How many s, p, d, f and g electrons does Fr²⁰⁺ have?

The francium ion Fr²⁰⁺ has 67 electrons and a fixed nucleus, with H = Σᵢ(−½∇ᵢ² − 87/rᵢ) + W (continuum, nonrelativistic, atomic units), where W sums 1/rᵢⱼ over 2211 pairs. Let n count the electrons with orbital angular momentum l. Bound ⟨n⟩ in an exact ground state, of energy E.

Bounds are rounded outwards (lower ones down, upper ones up). The gap and percentages come from the printed numbers.

The Hartree–Fock determinant [Kr] 4d¹⁰ 4f¹⁴ 5s² 5p⁵ ²P° gives E ≤ −22333. So for any number t, a lower bound L on H + tn gives, in the ground state, t⟨n⟩ ≥ L − E ≥ L + 22333. Smearing the 67 electrons to Gaussians of width s lowers their repulsion, and their difference from a screening charge (charges q shaped like exp(−r²/a²)) has a positive Coulomb energy. Dropping that square gives Onsager's inequality W ≥ Σᵢu(rᵢ) − D, with u(r) = maxₛ[Σq erf(r/√(a² + s²))/r − 1/(√(2π)s)] and D = ΣΣqq′/√(π(a² + a′²)). That leaves independent electrons, whose lowest levels we add up. At t = 0, (q, a) = (3.3, 0.023), (12.6, 0.08), (27.7, 0.23), (23.1, 0.49) gives D ≤ 7543.78 (the unrounded sum of self-energies near 189, 792, 1331, 434 and cross terms near 564, 446, 175, 1617, 661, 1334). At a few radii, with one term for each Gaussian and the smeared electron's self-energy last, adding the terms as rounded:

r | best s | u(r) | screened charge 87 − ru
0.01 | 0.012 | 137 + 175 + 136 + 53 − 33 = 468 | 82.3
0.03 | 0.017 | 95 + 166 + 135 + 53 − 23 = 426 | 74.2
0.1 | 0.036 | 33.0 + 112.5 + 126.4 + 52.3 − 11.1 = 313.1 | 55.7
0.3 | 0.086 | 11.0 + 42.0 + 84.6 + 46.7 − 4.6 = 179.7 | 33.1
1 | 0.35 | 3.30 + 12.60 + 27.68 + 22.66 − 1.14 = 65.10 | 21.9

Lower bounds on the filled levels of −½∇² − 87/r + u are 1s² −3332.42, 2s² −589.50, 2p⁶ −571.54, 3s² −159.43, 3p⁶ −150.39, 3d¹⁰ −133.05, 4s² −51.61, 4p⁶ −47.42, 4d¹⁰ −39.50, 4f¹⁴ −28.55, 5s² −22.31, 5p⁵ −20.59, so E ≥ −15154.79 − 7543.78 ≥ −22699. That gap, 366 or 1.6% of the upper bound's size, gets divided by t, so t can't be small, while a large t distorts the atom.

The term tn shifts every level of one l by t, so t > 0 bounds the count from below and t < 0 from above. Each time the screening is refitted and the levels are refilled. An l that the determinant leaves empty is only lowered. The table has the best t tried from a round series, and, if that gives information, a smaller and a larger one.

l | t | L | count
s | 70 | −22203 | ≥ 1.8
s | 150 | −21733 | ≥ 4.0
s | 300 | −21133 | ≥ 4.0
s | −20 | −22940 | ≤ 30.4
s | −50 | −23524 | ≤ 23.9
s | −100 | −25202 | ≤ 28.7
p | 70 | −21651 | ≥ 9.7
p | 150 | −20712 | ≥ 10.8
p | 300 | −19807 | ≥ 8.4
p | −20 | −23192 | ≤ 43.0
p | −50 | −24237 | ≤ 38.1
p | −100 | −26602 | ≤ 42.7
d | 50 | −21921 | ≥ 8.2
d | 100 | −21421 | ≥ 9.1
d | 200 | −20990 | ≥ 6.7
d | −20 | −23238 | ≤ 45.3
d | −50 | −24396 | ≤ 41.3
d | −100 | −26766 | ≤ 44.4
f | 3000 | −22471 | ≥ −0.1 (no information)
f | −20 | −23066 | ≤ 36.7
f | −50 | −23896 | ≤ 31.3
f | −100 | −25832 | ≤ 35.0
g | −15 | −22726 | ≤ 26.2
g | −30 | −22905 | ≤ 19.1
g | −70 | −24005 | ≤ 23.9

With the p levels raised by 150, (q, a) = (2.5, 0.02), (12, 0.074), (27, 0.23), (25.2, 0.6) gives D ≤ 6750.02 and, per electron, the lower bounds 1s² −3359.48, 2s² −610.99, 2p⁶ −444.17, 3s² −174.90, 3d¹⁰ −150.08, 4s² −60.17, 4d¹⁰ −48.39, 4f¹⁴ −37.98, 5s² −25.46, 5d¹⁰ −20.31, 3p⁶ −16.41, 5f −16.08, so H + tn ≥ −13961.08 − 6750.02 ≥ −20712. Compared with t = 0, the filling has 10 more in 5d and 1 more in 5f, with 6 fewer in 4p and 5 fewer in 5p. Hence the p count is ≥ (−20712 + 22333)/150 ≥ 10.8.

With the d levels raised by 100, (q, a) = (2.8, 0.021), (9.3, 0.068), (27.2, 0.19), (27.4, 0.58) gives D ≤ 7022.47 and, per electron, the lower bounds 1s² −3344.47, 2s² −601.13, 2p⁶ −583.48, 3s² −169.01, 3p⁶ −160.11, 4s² −58.65, 4p⁶ −54.49, 3d¹⁰ −43.16, 4f¹⁴ −35.93, 5s² −24.95, 5p⁶ −23.13, 5f⁹ −15.58, so H + tn ≥ −14398.52 − 7022.47 ≥ −21421. Compared with t = 0, the filling has 1 more in 5p and 9 more in 5f, with 10 fewer in 4d. Hence the d count is ≥ (−21421 + 22333)/100 ≥ 9.1.

With the g levels lowered by 30, (q, a) = (3.6, 0.024), (14.9, 0.087), (25.4, 0.26), (22.7, 0.65) gives D ≤ 6816.15 and, per electron, the lower bounds 1s² −3347.95, 2s² −605.37, 2p⁶ −587.32, 3s² −174.33, 3p⁶ −165.43, 3d¹⁰ −148.47, 4s² −60.95, 4p⁶ −56.81, 4d¹⁰ −49.12, 5g¹⁸ −42.27, 4f³ −39.04, so H + tn ≥ −16088.44 − 6816.15 ≥ −22905. Compared with t = 0, the filling has 18 more in 5g, with 11 fewer in 4f, 2 fewer in 5s and 5 fewer in 5p. Hence the g count is ≤ (−22905 + 22333)/(−30) ≤ 19.1.

Taking the best rows, and that each count lies between 0 and 67:

l | determinant | certified
s | 2 + 2 + 2 + 2 + 2 | 4.0 to 23.9
p | 6 + 6 + 6 + 5 | 10.8 to 38.1
d | 10 + 10 | 9.1 to 41.3
f | 14 | 0.0 to 31.3
g | 0 | 0.0 to 19.1

The lower bounds account for 23.9 of the 67 electrons, or 36%. The table shows a positive mean count for s, p and d, and leaves that open for f and g.